Li₃He¹⁰⁺ as an irregular planar cluster: a lower bound from the local energy, built term by term

An electron moves around these fixed nuclei, with positions (x, y, z) in bohr:
  1: charge 2 at (0.1, −0.1, 0)
  2: charge 3 at (−1.2, 0.4, 0)
  3: charge 3 at (1, 0.7, 0)
  4: charge 3 at (0.2, −1.1, 0)
E is the ground-state energy. In atomic units, without the constant repulsion between the nuclei, H = −∇²/2 + V, where V is the sum over the nuclei of −(charge)/(distance from the nucleus). Write Δ for ∇².
A variational calculation with many Gaussians gives E ≈ −10.146 (computed). The task is to prove a lower bound without a basis set.

Terms that are alike share a coefficient, and are written as sums:
  Σ is over all the nuclei
  Σ_A is over nucleus 1
  Σ_B is over nucleus 2
  Σ_C is over nucleus 3
  Σ_D is over nucleus 4
  Σ_K is over the pair (1, 4), 1.0 apart
  Σ_L is over the pair (1, 3), 1.2 apart
  Σ_M is over the pair (1, 2), 1.4 apart
Inside a sum, a is the electron's distance from the first nucleus and b from the second. So |∇a| = 1 and Δa = 2/a, and c = ∇a·∇b is the cosine of the angle between the directions to the two nuclei. Also r² = x² + y² + z².

The local energy of φ = exp(−S) is
  W = Hφ/φ = V + ΔS/2 − |∇S|²/2.
For any state ψ, integration by parts gives ⟨ψ|H − W|ψ⟩ = ∫|∇ψ − ψ∇φ/φ|²/2 ≥ 0, so E ≥ inf W (Barta's inequality). Here S must be finite inside the region. It may have cusps, but no kink across a surface, which would add a delta function to W. W is concave in the coefficients of S, so optimizing them is a convex problem with one constraint for each configuration, and only a few constraints are active. Adding a multiple of f to S changes W at the rate Δf/2 − ∇S·∇f. It can raise the best bound by at most its coefficient times the sum of these rates, weighted by the active constraints' Lagrange multipliers. Limits are for ε → 0⁺. Where W diverges, the constraint is that its leading coefficient is not negative, and the rates are those of that coefficient. The rates use the printed coefficients. Multipliers and optimized values are only computed. The multipliers add up to 1, apart from those where W diverges, and negligible ones are left out. “Proved” means that W ≥ the bound was verified for all configurations by interval arithmetic on boxes, with 1/r as a coordinate far away, and with each pole bounded through its coefficient. Proved bounds are rounded down, and the gaps and their percentages come from the bounds and E as printed.

Start with S = α Σ_A(a) + β Σ_B(a) + γ Σ_C(a) + δ Σ_D(a), a product of orbitals on all the nuclei. W's poles at the nuclei must not be negative, so α ≥ 2, β ≥ 3, γ ≥ 3 and δ ≥ 3. But far away all the ∇a are parallel, so |∇S|² tends to at least 121, and the best bound is only −121/2. S needs each cusp only near its own nucleus.

Each new term comes from a scan of simple ones, with additive constants sized from the variational calculation. Every candidate in turn is added, with all the coefficients roughly optimized, and one is picked by how close its bound comes to the computed E, with a penalty for a long formula. The other candidates shown are sampled afterwards, favouring those that gain, but leaving out any that beat it or nearly tie. Pairs of the candidates shown are tried too, though some may be skipped. A pair is kept only if it looks clearly better than those tried that include the term picked and have no tiny coefficient. The search also tries dropping a term that it added earlier, or changing any additive constant in it. These tries are reported only when they are adopted.

Round 1. About 390 candidates are tried for a term ηf, including these:
  f = ln(Σ(exp(−2.5a))), for which, with m for the sum, ∇m = Σ((−2.5 exp(−2.5a))∇a), Δm = Σ((6.25 − 5/a) exp(−2.5a)) and Δf = Δm/m − |∇m|²/m².
  f = Σ_L((a − b)²), Δf = Σ_L(12 − 4a/b − 4b/a − 4c).
  f = Σ_K(a/(0.5 + b)), Δf = Σ_K(2/(a(0.5 + b)) − 2a/(b(0.5 + b)²) − 2c/(0.5 + b)² + 2a/(0.5 + b)³).
  f = Σ_K(ab/(a + b)), Δf = Σ_K(2a/(b(a + b)) + 2b/(a(a + b)) + 2c/(a + b) − 2a(2 + c)/(a + b)² − 2b(2 + c)/(a + b)² + 4ab(1 + c)/(a + b)³).
  f = Σ_M(1/(a² + b²)), Δf = Σ_M(−12/(a² + b²)² + 8a²/(a² + b²)³ + 8b²/(a² + b²)³ + 16abc/(a² + b²)³).
With all the coefficients optimized again:
  f | best η | bound
  ln(Σ(exp(−2.5a))) | −1.1 | −10.7
  Σ_L((a − b)²) | −0.83 | −27.4
  Σ_K(a/(0.5 + b)) | −2.0 | −40.1
  Σ_K(ab/(a + b)) | 7.8 | −21.9
  Σ_M(1/(a² + b²)) | no gain (meaning under about 1% of what is left to gain)
Keep ln(Σ(exp(−2.5a))), so that S = α Σ_A(a) + β Σ_B(a) + γ Σ_C(a) + δ Σ_D(a) + η ln(Σ(exp(−2.5a))).
With η = −1.14, δ = 0.6, γ = 0.4, β = 0.3 and α = −0.23, E ≥ −10.68 is proved, which leaves a gap of 0.53 to the computed E.

Round 2. About 370 candidates are tried for a term ζf, including these:
  f = ln(1 + r²), Δf = 6/(1 + r²) − 4r²/(1 + r²)².
  f = ln(Σ(1/(3 + a)²)), for which, with m for the sum, ∇m = Σ((−2/(3 + a)³)∇a), Δm = Σ(6/(3 + a)⁴ − 4/(a(3 + a)³)) and Δf = Δm/m − |∇m|²/m².
  f = 1/Σ(a), for which, with m for the sum, ∇m = Σ((1)∇a), Δm = Σ(2/a) and Δf = 2|∇m|²/m³ − Δm/m².
  f = ln(Σ_A(exp(−1.5a)) + 0.7 Σ_B(exp(−1.5a)) + Σ_C(exp(−1.5a)) + Σ_D(exp(−1.5a))).
  f = x/(0.3 + r²)², Δf = 24r²x/(0.3 + r²)⁴ − 20x/(0.3 + r²)³.
With all the coefficients optimized again:
  f | best ζ | bound
  ln(1 + r²) | 0.34 | −10.63
  ln(Σ(1/(3 + a)²)) | −3.7 | −10.64
  1/Σ(a) | −0.98 | −10.66
  ln(Σ_A(exp(−1.5a)) + 0.7 Σ_B(exp(−1.5a)) + Σ_C(exp(−1.5a)) + Σ_D(exp(−1.5a))) | −1.3 | −10.45
  x/(0.3 + r²)² | 0.015 | −10.65
Keep ln(Σ_A(exp(−1.5a)) + 0.7 Σ_B(exp(−1.5a)) + Σ_C(exp(−1.5a)) + Σ_D(exp(−1.5a))), so that S = α Σ_A(a) + β Σ_B(a) + γ Σ_C(a) + δ Σ_D(a) + η ln(Σ(exp(−2.5a))) + ζ ln(Σ_A(exp(−1.5a)) + 0.7 Σ_B(exp(−1.5a)) + Σ_C(exp(−1.5a)) + Σ_D(exp(−1.5a))).
With ζ = −1.3, η = −0.52, δ = 0.46, γ = 0.27, β = 0.274 and α = −0.43, E ≥ −10.47 is proved, which leaves a gap of 0.32.
At the optimum, the active constraints are:
  (1) (0.2, −0.88, 0.33), 0.40 from nucleus 4: multiplier 0.76
  (2) (0.37, −1.32, 0.07), 0.29 from nucleus 4: multiplier 0.16
  (3) (−1.33, 0.49, 0), 0.16 from nucleus 2: multiplier 0.07
  (4) (0.11, 0, 0), 0.10 from nucleus 1: multiplier 0.01

Round 3. About 360 candidates are tried for a term κf, including these:
  f = Σ_D(ln(1 + a²)), Δf = Σ_D(6/(1 + a²) − 4a²/(1 + a²)²).
  f = Σ_A(ln(0.1 + a²)), Δf = Σ_A(6/(0.1 + a²) − 4a²/(0.1 + a²)²).
  f = Σ_K(ab/(0.2 + a + b)), Δf = Σ_K(2a/(b(0.2 + a + b)) + 2b/(a(0.2 + a + b)) + 2c/(0.2 + a + b) − 2a(2 + c)/(0.2 + a + b)² − 2b(2 + c)/(0.2 + a + b)² + 4ab(1 + c)/(0.2 + a + b)³).
One more from the sample is left out, because its weighted sum of rates is unreliable.
With all the coefficients optimized again:
  f | rates at (1), (2), (3), (4) | weighted sum | best κ | bound
  Σ_D(ln(1 + a²)) | 0.82, 0.70, −2.5, −1.3 | 0.55 | 0.19 | −10.40
  Σ_A(ln(0.1 + a²)) | 0.21, −4.4, −4.1, 22 | −0.61 | −0.13 | −10.43
  Σ_K(ab/(0.2 + a + b)) | −0.25, −0.41, −1.6, 5.3 | −0.31 | −0.21 | −10.43
Keep Σ_D(ln(1 + a²)), so that S = α Σ_A(a) + β Σ_B(a) + γ Σ_C(a) + δ Σ_D(a) + η ln(Σ(exp(−2.5a))) + ζ ln(Σ_A(exp(−1.5a)) + 0.7 Σ_B(exp(−1.5a)) + Σ_C(exp(−1.5a)) + Σ_D(exp(−1.5a))) + κ Σ_D(ln(1 + a²)).
With κ = 0.2, ζ = −1.06, η = −0.64, δ = 0.33, γ = 0.35, β = 0.32 and α = −0.457, E ≥ −10.41 is proved, which leaves a gap of 0.26.
At the optimum, the active constraints are:
  (1) (0.09, −0.02, 0.39), 0.40 from nucleus 1: multiplier 0.52
  (2) (0.13, −0.63, 0.36), 0.60 from nucleus 4: multiplier 0.35
  (3) (0.24, −1.24, 0), 0.15 from nucleus 4: multiplier 0.09
  (4) (1.2, 0.9, 0), 0.28 from nucleus 3: multiplier 0.04
  (5) (0.1 + ε, −0.1, 0), on nucleus 1: εW → α − 2.15η − 1.02ζ − 2 (to three digits), multiplier 0.12

Round 4. About 360 candidates are tried for a term νf, including these:
  f = Σ_A(√(1 + a²)), Δf = Σ_A(3/√(1 + a²) − a²/((1 + a²)√(1 + a²))).
  f = Σ_A(a²/(2 + a)), Δf = Σ_A(6/(2 + a) − 6a/(2 + a)² + 2a²/(2 + a)³).
  f = ln(Σ(1/(0.1 + a²))), for which, with m for the sum, ∇m = Σ((−2a/(0.1 + a²)²)∇a), Δm = Σ(8a²/(0.1 + a²)³ − 6/(0.1 + a²)²) and Δf = Δm/m − |∇m|²/m².
  f = ln(Σ(1/(1 + a²))), for which, with m for the sum, ∇m = Σ((−2a/(1 + a²)²)∇a), Δm = Σ(8a²/(1 + a²)³ − 6/(1 + a²)²) and Δf = Δm/m − |∇m|²/m².
With all the coefficients optimized again:
  f | rates at (1), (2), (3), (4), (5) | weighted sum | best ν | bound
  Σ_A(√(1 + a²)) | 0.44, 0.60, −1.9, −2.5, 0 | 0.17 | 0.51 | −10.337
  Σ_A(a²/(2 + a)) | 0.32, 0.46, −1.5, −2.0, 0 | 0.11 | 0.67 | −10.346
  ln(Σ(1/(0.1 + a²))) | 1.6, 2.0, −11, 0.87, 0 | 0.58 | no gain
  ln(Σ(1/(1 + a²))) | −0.0046, −0.30, 0.16, 0.69, 0 | −0.065 | no gain
Keep Σ_A(√(1 + a²)), so that S = α Σ_A(a) + β Σ_B(a) + γ Σ_C(a) + δ Σ_D(a) + η ln(Σ(exp(−2.5a))) + ζ ln(Σ_A(exp(−1.5a)) + 0.7 Σ_B(exp(−1.5a)) + Σ_C(exp(−1.5a)) + Σ_D(exp(−1.5a))) + κ Σ_D(ln(1 + a²)) + ν Σ_A(√(1 + a²)).
With ν = 0.5, κ = 0.17, ζ = −1.5, η = −0.5, δ = 0.14, γ = 0.12, β = 0.135 and α = −0.604, E ≥ −10.342 is proved, which leaves a gap of 0.20.
At the optimum, the active constraints with the largest multipliers, apart from those where W diverges, are:
  (1) (0.21, −1.02, 0.55), 0.56 from nucleus 4: multiplier 0.46
  (2) (0.2, −0.8, 0), 0.30 from nucleus 4: multiplier 0.29
  (3) (0.04, 0.1, 0.45), 0.50 from nucleus 1: multiplier 0.14
  (4) (−1.39, 0.54, 0), 0.24 from nucleus 2: multiplier 0.06

Round 5. About 350 candidates are tried for a term τf, including these:
  f = ln(Σ_A(exp(−1.5a)) + Σ_B(exp(−1.5a)) + Σ_C(exp(−1.5a)) + 2 Σ_D(exp(−1.5a))).
  f = ln(Σ(exp(−4a))), for which, with m for the sum, ∇m = Σ((−4 exp(−4a))∇a), Δm = Σ((16 − 8/a) exp(−4a)) and Δf = Δm/m − |∇m|²/m².
  f = ln(Σ(1/(0.1 + a²))).
  f = Σ_M(1/(a + b)), Δf = Σ_M(−2/(a(a + b)²) − 2/(b(a + b)²) + 4(1 + c)/(a + b)³).
  f = z²/√(1 + r²), Δf = −7z²/((1 + r²)√(1 + r²)) + 3r²z²/((1 + r²)²√(1 + r²)) + 2/√(1 + r²).
  f = Σ_K(ab/(2 + a + b)), Δf = Σ_K(2a/(b(2 + a + b)) + 2b/(a(2 + a + b)) + 2c/(2 + a + b) − 2a(2 + c)/(2 + a + b)² − 2b(2 + c)/(2 + a + b)² + 4ab(1 + c)/(2 + a + b)³).
  f = x²/√(0.1 + r²), Δf = −7x²/((0.1 + r²)√(0.1 + r²)) + 3r²x²/((0.1 + r²)²√(0.1 + r²)) + 2/√(0.1 + r²).
With all the coefficients optimized again:
  f | best τ | bound
  ln(Σ_A(exp(−1.5a)) + Σ_B(exp(−1.5a)) + Σ_C(exp(−1.5a)) + 2 Σ_D(exp(−1.5a))) | −1.1 | −10.287
  ln(Σ(exp(−4a))) | −0.023 | −10.333
  ln(Σ(1/(0.1 + a²))) | no gain
  Σ_M(1/(a + b)) | no gain
  z²/√(1 + r²) | −0.016 | −10.332
  Σ_K(ab/(2 + a + b)) | no gain
  x²/√(0.1 + r²) | 0.030 | −10.327
Keep ln(Σ_A(exp(−1.5a)) + Σ_B(exp(−1.5a)) + Σ_C(exp(−1.5a)) + 2 Σ_D(exp(−1.5a))), so that S = α Σ_A(a) + β Σ_B(a) + γ Σ_C(a) + δ Σ_D(a) + η ln(Σ(exp(−2.5a))) + ζ ln(Σ_A(exp(−1.5a)) + 0.7 Σ_B(exp(−1.5a)) + Σ_C(exp(−1.5a)) + Σ_D(exp(−1.5a))) + κ Σ_D(ln(1 + a²)) + ν Σ_A(√(1 + a²)) + τ ln(Σ_A(exp(−1.5a)) + Σ_B(exp(−1.5a)) + Σ_C(exp(−1.5a)) + 2 Σ_D(exp(−1.5a))).
With τ = −1.1, ν = 1.2, κ = 0.03, ζ = −0.9, η = −0.36, δ = −0.257, γ = −0.17, β = −0.127 and α = −0.644, E ≥ −10.292 is proved, which leaves a gap of 0.15.
At the optimum, the active constraints with the largest multipliers, apart from those where W diverges, are:
  (1) (0.03, −0.01, 0.73), 0.74 from nucleus 1: multiplier 0.48
  (2) (0.13, −0.8, 0), 0.31 from nucleus 4: multiplier 0.18
  (3) (−0.06, −1.13, 0), 0.26 from nucleus 4: multiplier 0.13
  (4) (0.4, −0.2, 0), 0.32 from nucleus 1: multiplier 0.12

Round 6. The term Σ_D(ln(1 + a²)) now adds little, as the others alone can reach −10.293.
Drop it, so that S = α Σ_A(a) + β Σ_B(a) + γ Σ_C(a) + δ Σ_D(a) + η ln(Σ(exp(−2.5a))) + ζ ln(Σ_A(exp(−1.5a)) + 0.7 Σ_B(exp(−1.5a)) + Σ_C(exp(−1.5a)) + Σ_D(exp(−1.5a))) + ν Σ_A(√(1 + a²)) + τ ln(Σ_A(exp(−1.5a)) + Σ_B(exp(−1.5a)) + Σ_C(exp(−1.5a)) + 2 Σ_D(exp(−1.5a))).
With τ = −1.2, ν = 1.3, ζ = −0.8, η = −0.373, δ = −0.28, γ = −0.2, β = −0.15 and α = −0.657, E ≥ −10.299 is proved, which leaves a gap of 0.15.
At the optimum, the active constraints with the largest multipliers, apart from those where W diverges, are:
  (1) (−0.14, −1.1, 0), 0.34 from nucleus 4: multiplier 0.33
  (2) (0.43, −0.21, 0), 0.35 from nucleus 1: multiplier 0.24
  (3) (0, 0, 0.8), 0.81 from nucleus 1: multiplier 0.2
  (4) (0.17, −0.76, 0), 0.34 from nucleus 4: multiplier 0.12

Round 7. About 340 candidates are tried for a term κf, including these:
  f = ln(Σ_A(exp(−1.5a)) + Σ_B(exp(−1.5a)) + Σ_C(exp(−1.5a)) + 10 Σ_D(exp(−1.5a))).
  f = ln(Σ_A(exp(−3a)) + 0.5 Σ_B(exp(−3a)) + Σ_C(exp(−3a)) + Σ_D(exp(−3a))).
  f = Σ_A(ln(1 + a²)), Δf = Σ_A(6/(1 + a²) − 4a²/(1 + a²)²).
  f = z²/(0.1 + r²), Δf = 2/(0.1 + r²) − 14z²/(0.1 + r²)² + 8r²z²/(0.1 + r²)³.
  f = √(0.3 + r²), Δf = 3/√(0.3 + r²) − r²/((0.3 + r²)√(0.3 + r²)).
  f = Σ_L(ln(a² + b²)), Δf = Σ_L(12/(a² + b²) − 4a²/(a² + b²)² − 4b²/(a² + b²)² − 8abc/(a² + b²)²).
With all the coefficients optimized again:
  f | best κ | bound
  ln(Σ_A(exp(−1.5a)) + Σ_B(exp(−1.5a)) + Σ_C(exp(−1.5a)) + 10 Σ_D(exp(−1.5a))) | −0.17 | −10.286
  ln(Σ_A(exp(−3a)) + 0.5 Σ_B(exp(−3a)) + Σ_C(exp(−3a)) + Σ_D(exp(−3a))) | −0.51 | −10.266
  Σ_A(ln(1 + a²)) | no gain
  z²/(0.1 + r²) | no gain
  √(0.3 + r²) | −0.26 | −10.278
  Σ_L(ln(a² + b²)) | no gain
Keep ln(Σ_A(exp(−3a)) + 0.5 Σ_B(exp(−3a)) + Σ_C(exp(−3a)) + Σ_D(exp(−3a))), so that S = α Σ_A(a) + β Σ_B(a) + γ Σ_C(a) + δ Σ_D(a) + η ln(Σ(exp(−2.5a))) + ζ ln(Σ_A(exp(−1.5a)) + 0.7 Σ_B(exp(−1.5a)) + Σ_C(exp(−1.5a)) + Σ_D(exp(−1.5a))) + ν Σ_A(√(1 + a²)) + τ ln(Σ_A(exp(−1.5a)) + Σ_B(exp(−1.5a)) + Σ_C(exp(−1.5a)) + 2 Σ_D(exp(−1.5a))) + κ ln(Σ_A(exp(−3a)) + 0.5 Σ_B(exp(−3a)) + Σ_C(exp(−3a)) + Σ_D(exp(−3a))).
With κ = −0.5, τ = −1.3, ν = 1.2, ζ = −1.6, η = 0.676, δ = −0.335, γ = −0.267, β = −0.203 and α = −0.676, E ≥ −10.269 is proved, which leaves a gap of 0.12.
At the optimum, the active constraints with the largest multipliers are:
  (1) (−0.02, −0.01, 0.75), 0.76 from nucleus 1: multiplier 0.36
  (2) (−0.07, −0.67, 0), 0.51 from nucleus 4: multiplier 0.25
  (3) (0.45, −1.06, 0), 0.25 from nucleus 4: multiplier 0.18
  (4) (−0.01, −1.09, 0.2), 0.29 from nucleus 4: multiplier 0.09

Round 8. About 320 candidates are tried for a term ξf, including these:
  f = ln(1 + r²).
  f = Σ_K(ln(a² + b²)), Δf = Σ_K(12/(a² + b²) − 4a²/(a² + b²)² − 4b²/(a² + b²)² − 8abc/(a² + b²)²).
  f = Σ_M(ln(1 + ab)), Δf = Σ_M(2a/(b(1 + ab)) + 2b/(a(1 + ab)) + 2c/(1 + ab) − a²/(1 + ab)² − b²/(1 + ab)² − 2abc/(1 + ab)²).
  f = 1/(1 + r²), Δf = 8r²/(1 + r²)³ − 6/(1 + r²)².
  f = Σ_M(ln(0.3 + ab)), Δf = Σ_M(2a/(b(0.3 + ab)) + 2b/(a(0.3 + ab)) + 2c/(0.3 + ab) − a²/(0.3 + ab)² − b²/(0.3 + ab)² − 2abc/(0.3 + ab)²).
With all the coefficients optimized again:
  f | best ξ | bound
  ln(1 + r²) | −0.21 | −10.244
  Σ_K(ln(a² + b²)) | 0.0045 | −10.264
  Σ_M(ln(1 + ab)) | 0.060 | −10.262
  1/(1 + r²) | 0.14 | −10.246
  Σ_M(ln(0.3 + ab)) | 0.020 | −10.263
Keep ln(1 + r²), so that S = α Σ_A(a) + β Σ_B(a) + γ Σ_C(a) + δ Σ_D(a) + η ln(Σ(exp(−2.5a))) + ζ ln(Σ_A(exp(−1.5a)) + 0.7 Σ_B(exp(−1.5a)) + Σ_C(exp(−1.5a)) + Σ_D(exp(−1.5a))) + ν Σ_A(√(1 + a²)) + τ ln(Σ_A(exp(−1.5a)) + Σ_B(exp(−1.5a)) + Σ_C(exp(−1.5a)) + 2 Σ_D(exp(−1.5a))) + κ ln(Σ_A(exp(−3a)) + 0.5 Σ_B(exp(−3a)) + Σ_C(exp(−3a)) + Σ_D(exp(−3a))) + ξ ln(1 + r²).
With ξ = −0.2, κ = −0.5, τ = −1.35, ν = 1.7, ζ = −1.75, η = 0.728, δ = −0.47, γ = −0.37, β = −0.26 and α = −0.735, E ≥ −10.247 is proved, which leaves a gap of 0.10.

In all, S = −0.735 Σ_A(a) − 0.26 Σ_B(a) − 0.37 Σ_C(a) − 0.47 Σ_D(a) + 0.728 ln(Σ(exp(−2.5a))) − 1.75 ln(Σ_A(exp(−1.5a)) + 0.7 Σ_B(exp(−1.5a)) + Σ_C(exp(−1.5a)) + Σ_D(exp(−1.5a))) + 1.7 Σ_A(√(1 + a²)) − 1.35 ln(Σ_A(exp(−1.5a)) + Σ_B(exp(−1.5a)) + Σ_C(exp(−1.5a)) + 2 Σ_D(exp(−1.5a))) − 0.5 ln(Σ_A(exp(−3a)) + 0.5 Σ_B(exp(−3a)) + Σ_C(exp(−3a)) + Σ_D(exp(−3a))) − 0.2 ln(1 + r²)
gives E ≥ −10.247. The gap is 1.0% of the binding energy, −E.